Five electrons with spin and two valleys in a two-dimensional parabolic dot

N = 5 electrons with spin and two valleys have H = Σ½(pᵢ² + rᵢ²) + ΣV(rᵢⱼ) on ℝ², in oscillator units, with V = 1/r for each of ten pair distances r. E is the ground-state energy.

Bounds are rounded outwards (lower ones down, upper ones up). Gaps come from the printed numbers.

Filling shells gives 4 × 1 + 1 × 2 = 6 for V = 0, of which 5 is internal. Keeping fractions x of the internal kinetic energy and y of the trap leaves 5√(xy).

Tangent: convexity in r² gives 1/r ≥ 3/(2 × 2) − r²/(2 × 2³). Over 10 pairs that uses 5 × 1/2³ = 0.62500 of the trap, so E ≥ 1 + 5√0.37500 + 15/2, at least 11.56.

Pairs: give them 0.9 of the kinetic energy and 0.97 of the trap, as 1.8p²/5 + 0.97r²/10 + 1/r each. Its levels are certified to be at least 1.1819 if even and 1.3125 if odd, and the Young diagram [4,1] allows the most even pairs, (10 + 5)/2 = 7.5. So E ≥ 1 + 5√(0.1 × 0.03) + 7.5 × 1.1819 + 2.5 × 1.3125 ≥ 13.41. Giving them everything, as Hall and Post do, yields 13.48, which is better.

Onsager: centre a countercharge 5 on the centre of mass, ρ = 0, with surface density ∝ √(2.85² − ρ²). In the plane its potential is at least 3.75π(1 − ρ²/16.245)/2.85, and its self-energy is 7.5π/2.85. Spreading each electron on a sphere of radius 2.85/√15 costs at most √15/2.85. As field energy is positive, ΣV + 0.508917 × ½Σρᵢ² ≥ 1 × (12.4010 − 6.7947) up to rounding, so E ≥ 1 + 5√0.491083 + 5.6063, at least 10.11.

From above, average the C(8, 1) determinants of least quanta at internal frequency Ω. By relative quanta q, with 1/r in units of √(πΩ/2):
q | pairs | ⟨1/r⟩ | product
0 | 15/2 | 1 | 7.500
1 | 5/2 | 1/2 | 1.250
The sum is 8.750, so the energy is 1 + 2.5(Ω + 1/Ω) + 10.966√Ω, and Ω = 0.49 gives E ≤ 15.01.

Relative to the shift 15.01 − 6, the gaps are 38% for the tangent, 17% for pairs and 54% for Onsager, so 13.48 ≤ E ≤ 15.01.

For other N:
N | free | tangent point | tangent bound | radius | Onsager | Ω | upper
2 | 2 | 1.65 | 2.65 | 3.2 | 2.16 | 0.62 | 3.11
4 | 4 | 1.85 | 7.68 | 2.65 | 6.41 | 0.46 | 10.06
6 | 8 | 2.15 | 15.87 | 2.95 | 14.31 | 0.49 | 20.53
10 | 16 | 2.45 | 37.03 | 3.25 | 36.04 | 0.44 | 48.30